Casimir inequalities for the spin-(½, 2) Heisenberg cross-coupled ladder

Each cell n ∈ ℤ has spins aₙ and bₙ of lengths ½ and 2 (ħ = 1), and

H = Σₙ [2 (aₙ·aₙ₊₁ + bₙ·bₙ₊₁) + aₙ·bₙ + aₙ·bₙ₊₁ + bₙ·aₙ₊₁].

Bound the ground-state energy per cell, e, in exact rationals by adding angular momenta.

Bounds and percentage ranges are rounded outwards (lower ends down, upper ends up), but a fraction's decimal after ≈ is rounded to the nearest. The gap and percentages come from the printed bounds.

Averaged over n, let x = ⟨aₙ·aₙ₊₁⟩, y = ⟨bₙ·bₙ₊₁⟩, z = ⟨aₙ·bₙ⟩ and u = ⟨aₙ·bₙ₊₁ + bₙ·aₙ₊₁⟩/2, so that e = 2x + 2y + z + 2u. A block here is two groups of spins, with one coupling inside each and one between them. The pairs in a group of total length A add up to [A(A + 1) − Σs(s + 1)]/2, and groups of lengths A ≥ B have a scalar product in [−B(A + 1), AB]. A block's lowest level, averaged over its images under the lattice's symmetries, is a linear inequality on the means, and a linear program combines these.

Single bonds give x ≥ −3/4, y ≥ −6, z ≥ −3/2 and u ≥ −3/2, so e ≥ −3/2 − 12 − 3/2 − 3 = −18.

Blocks of three spins:
- With a₁ + a₂ of length 0 or 1, b₁·(a₁ + a₂) + 3 a₁·a₂ is at least 0 − 9/4 = −9/4 or −3 + 3/4 = −9/4, so 3x + z + u ≥ −9/4 (the last optimum had −21/4).
- With a₁ + b₁ of length 3/2 or 5/2, 5 a₂·(a₁ + b₁) + a₁·b₁ is at least −25/4 − 3/2 = −31/4 or −35/4 + 1 = −31/4, so 5x + z + 5u ≥ −31/4 (was −51/4).
- b₂·(b₁ + b₃) ≥ −2×(4 + 1), so y ≥ −5 (was −6).
- (b₁ + a₂ + b₂)² ≥ 3/4 (spin ½ or more) puts its three pairs' sum at or above (3/4 − 2×6 − 3/4)/2, so y + z + u ≥ −6 (was −9).
Then e = (1/4)(3x + z + u) + (1/4)(5x + z + 5u) + (3/2)y + (1/2)(y + z + u) ≥ −9/16 − 31/16 − 15/2 − 3 = −13. An optimal point is x = −5/12, y = −5, z = 1/6, u = −7/6.

Blocks of four spins:
- a₂·(a₁ + b₁ + a₃) ≥ −½×(3 + 1), so 2x + u ≥ −2.
- With a₂ + b₂ of length 3/2 or 5/2, (b₁ + b₃)·(a₂ + b₂) + 2 a₂·b₂ is at least −15/2 − 3 = −21/2 or −25/2 + 2 = −21/2, so y + z + u ≥ −21/4 (was −6).
Then e = (2x + u) + y + (y + z + u) ≥ −2 − 5 − 21/4 = −49/4 = −12.25. An optimal point is x = −1/2, y = −5, z = 3/4, u = −1.

Blocks of up to five spins:
- a₂·(a₁ + a₃) ≥ −½×(1 + 1), so x ≥ −1/2.
- With a₂ + b₂ of length 3/2 or 5/2, 5 (a₂ + b₂)·(b₁ + a₃ + b₃) + 11 a₂·b₂ is at least −165/4 − 33/2 = −231/4 or −275/4 + 11 = −231/4, so 5x + 10y + 11z + 15u ≥ −231/4 (was −237/4).
Then e = (3/11)x + (1/11)(5x + 10y + 11z + 15u) + (7/11)(2x + u) + (12/11)y ≥ −3/22 − 21/4 − 14/11 − 60/11 = −533/44 ≈ −12.1136. An optimal point is x = −1/2, y = −5, z = 39/44, u = −1.

Blocks of six spins:
- With a₂ + b₂ of length 3/2 or 5/2, 5 (a₂ + b₂)·(a₁ + b₁ + a₃ + b₃) + 12 a₂·b₂ is at least −45 − 18 = −63 or −75 + 12 = −63, so 5x + 5y + 6z + 10u ≥ −63/2 (was −354/11).
Then e = (1/2)x + (1/6)(5x + 5y + 6z + 10u) + (1/3)(2x + u) + (7/6)y ≥ −1/4 − 21/4 − 2/3 − 35/6 = −12. An optimal point is x = −1/2, y = −5, z = 1, u = −1.

All two-group blocks of up to six among seven consecutive spins (ordered a₁, b₁, a₂, …), with 10 unknowns, stay at −12.

From above, take products of blocks in which two groups at full length are coupled to their least total spin. The projection theorem gives the moments, and a bond between blocks has their product. Periods of 1, 2, 3 and 4 cells were searched.
- Single spins, repeated every two cells: point a₁, b₁ up and a₂, b₂ down. Then x = −1/4, y = −4, z = 1 and u = −1, so e ≤ −19/2 = −9.5.
- Pairs: nothing lower was found.
- Up to four spins, repeated every four cells: couple b₂ + a₄ + b₄ (spin 9/2) with b₃ to total spin 5/2, pointing down, so that, for example, ⟨b₃·a₄⟩ = −11/9, ⟨b₂·b₃⟩ = −44/9, ⟨aᶻ₄⟩ = −55/126, ⟨bᶻ₂⟩ = −110/63 and ⟨bᶻ₃⟩ = 10/7; point a₁, b₁, a₃ up and a₂ down. Then x = (−2×1/4 − 2×55/252)/4 = −59/252, y = (−2×220/63 − 2×44/9)/4 = −88/21, z = (2×1 + 55/63 + 5/7)/4 = 113/126 and u = (−1 − 5×55/63 − 11/9 − 5/7)/8 = −115/126, so e ≤ −88/9 ≈ −9.7778.

Numerically, locally translation-invariant density matrices on 7 spins certify e ≥ −11.708 (0.4 s for the best cluster tried), and a matrix-product state of bond dimension 32 certifies e ≤ −11.185 (0.9 s). The gap between the rational bounds −12 and −88/9 is 2.22, about 20% of |e| ≈ 11.185. By the numerical bounds, the rational lower bound's own error is 13 to 37% of that gap.

The matrix-product state has x = −0.367, y = −4.694, z = 0.932 and u = −0.998 (uncertified). Its excess over −12, which includes its own error, is the sum of each inequality's slack times its multiplier:

inequality | slack | multiplier | product
x ≥ −1/2 | 0.133 | 1/2 | 0.067
5x + 5y + 6z + 10u ≥ −63/2 | 1.807 | 1/6 | 0.301
2x + u ≥ −2 | 0.268 | 1/3 | 0.089
y ≥ −5 | 0.306 | 7/6 | 0.357

These products, from the rounded means, add up to 0.814.

With coupling J on the z and u bonds, e = 2x + 2y + Jz + 2Ju. Other blocks then matter too:
- a₂·(a₁ + b₁ + a₃ + b₃) ≥ −½×(5 + 1), so x + u ≥ −3/2.
- b₂·(a₁ + b₁ + a₃ + b₃) ≥ −2×(5 + 1), so y + u ≥ −6.
- a₂·(b₁ + b₃) ≥ −½×(4 + 1), so u ≥ −5/4.
- With b₁ + a₂ + b₂ of length ½, 3/2, 5/2, 7/2 or 9/2, 3 a₁·(b₁ + a₂ + b₂) + b₁·a₂ + b₁·b₂ + a₂·b₂ is at least −33/4, −33/4, −29/4, −21/4 or −9/4, so 3x + y + 4z + 4u ≥ −33/4.
- a₁·a₂ ≤ ½×½, so x ≤ 1/4.

J | optimal x, y, z, u | e ≥
0 to 2 | −1/2, −5, 1, −1 | −11 − J
2 to 12/5 | −1/4, −19/4, 1, −5/4 | −10 − (3/2)J
12/5 to 4 | 3/16, −65/16, 1/16, −5/4 | −31/4 − (39/16)J
4 to 8 | 1/4, −4, 0, −5/4 | −15/2 − (5/2)J